Bosons with frustrated hopping on the anisotropic triangular lattice at filling 1/4

Each site of the infinite anisotropic triangular lattice (parallel chains, joined by zigzag bonds) holds any number of bosons, n = b†b. A site has 2 chain bonds and 4 zigzag bonds.
H = Σ_chain K_ij + 2 Σ_zigzag K_ij + Σ u_i, with K_ij = b_i†b_j + h.c. and u = 30n(n − 1).
Bound e, the lowest energy per site at mean density ⟨n⟩ = 1/4.

Bounds and percentage ranges are rounded outwards (lower ends down, upper ends up). Gaps and other percentages come from the printed numbers.

Anderson's bound writes H as a sum of overlapping cluster Hamiltonians h, each at least its lowest level. A chemical potential handles the density: replacing u by v = u + 10n shifts e by 2.5. Each h conserves N = Σ n, so small N can be diagonalized (levels at or near the minimum are rounded down, to certified floors). For the tail of large N, h is bounded by a sum of one-site floors, since ±K_ij ≤ n_i + n_j.
A chain bond has h = K₁₂ + 0.1(v₁ + v₂). On |0, 2⟩, |1, 1⟩, |2, 0⟩ it is [8, √2, 0; √2, 2, √2; 0, √2, 8]. For N = 0…2 the lowest levels are 0, −0.0001, 1.394. For whole n the floor is 3n² − 3n ≥ 0 on each end, so h ≥ 0 for all N.
A zigzag bond has 2 times the h of a chain bond.
So e ≥ −2.5 − 0.0001 + 2 × (−0.0002) ≥ −2.501.

For the star of bonds around a site, let h be 0.51u + 3.8n at the centre, plus the mean of 0.11u + 0.69n + K over its 2 chain neighbours, plus the mean of 0.38u + 2.87n + 4K over its 4 zigzag neighbours. For N = 0…4 the lowest levels are 0, −0.41, −0.4093, −0.18, 0.257, and none is below 0.958 from there to N = 7. For whole n the floor is 15.3n² − 16.5n ≥ 3n − 4.2 on the centre, 1.65n² − 1.805n ≥ 3n − 3.155 on each of 2 tips and 2.85n² − 3.1325n ≥ 3n − 3.2825 on each of 4 tips, so h ≥ 3N − 23.64, which is at least 0.36 from N = 8 on. The stars add up to H with u replaced by u + 7.36n, so e ≥ −1.84 − 0.41 ≥ −2.250.

Trial states bound e from above. The best Gutzwiller product of one-site states that was found has probabilities P(0), P(1), … ≈ 0.751, 0.248, 0.001, <0.001, … with |⟨b⟩| = 0.45; its phases are optimized over a 2-site cell. From its unrounded amplitudes, on-site energy 0.0472 and hopping −1.224 give e ≤ −1.176. Products of clusters of 2 sites, holding 1/4 of the zigzag bonds, give −1.200. Those of 3 sites, holding 1/3 of the chain bonds and 1/3 of the zigzag bonds, give −1.206. Those of 4 sites, holding 1/4 of the chain bonds and 1/2 of the zigzag bonds, give −1.224.

In the table, a cluster's bonds first have equal weights within a class, each with its share of its ends. Then each u, n and bond gets its own weight. The chemical potential is optimized for every entry. Sectors up to the listed N are certified one by one. A star's rim is the bonds among its tips. An asterisk means that the tail's floor is reached, so a higher N could do better. Gaps from the reweighted bounds to −1.224 are relative to T = 1.26, the size of the hopping energy in the cluster product.
clusters | sites | N ≤ | states in the largest sector | e ≥ (equal) | e ≥ (reweighted) | gap | seconds
bonds | 2, 2 | 24 | 25 | −2.501 | −2.501 | 101% | 0.2
pairs of adjacent bonds of one class | 3, 3 | 4 | 15 | −2.501 | −2.501 | 101% | 0.07
triangles | 3 | 4 | 15 | −1.667 | −1.501 | 22% | 0.04
two triangles on one bond | 4, 4 | 5 | 56 | −1.708 | −1.501 | 22% | 0.2
stars | 7 | 7 | 1716 | −2.251 | −2.250 | 81% | 2
stars with their rims | 7 | 7 | 1716 | −1.580 | −1.411* | 15% | 3

For the stars with their rims, leaving the weights of n, of u or of the bonds unoptimized gives −1.446, −1.415 or −1.493. With all weights free, also making equivalent sites agree on every P(n) up to n = 4 adds nothing visible. Thus −1.411 ≤ e ≤ −1.224, and the Gutzwiller bound is too high by 3.8% to 19% of T.

With the hopping scaled by s, using reweighted stars with their rims:
s | e ≥ | Gutzwiller e ≤ | its largest |⟨b⟩|
1/4 | −0.351 | −0.284 | 0.44
1/2 | −0.702 | −0.576 | 0.44
3/4 | −1.056 (limited by the tail) | −0.873 | 0.45
5/4 | −1.771 (limited by the tail) | −1.485 | 0.46
3/2 | −2.137 (limited by the tail) | −1.798 | 0.46
2 | −3.126 (limited by the tail) | −2.438 | 0.46
As e is concave in s, the true hopping energy at s = 1 is at least (−2.137 + 1.224)/0.5 = −1.826 and at most (−1.224 + 0.351)/0.75 = −1.164.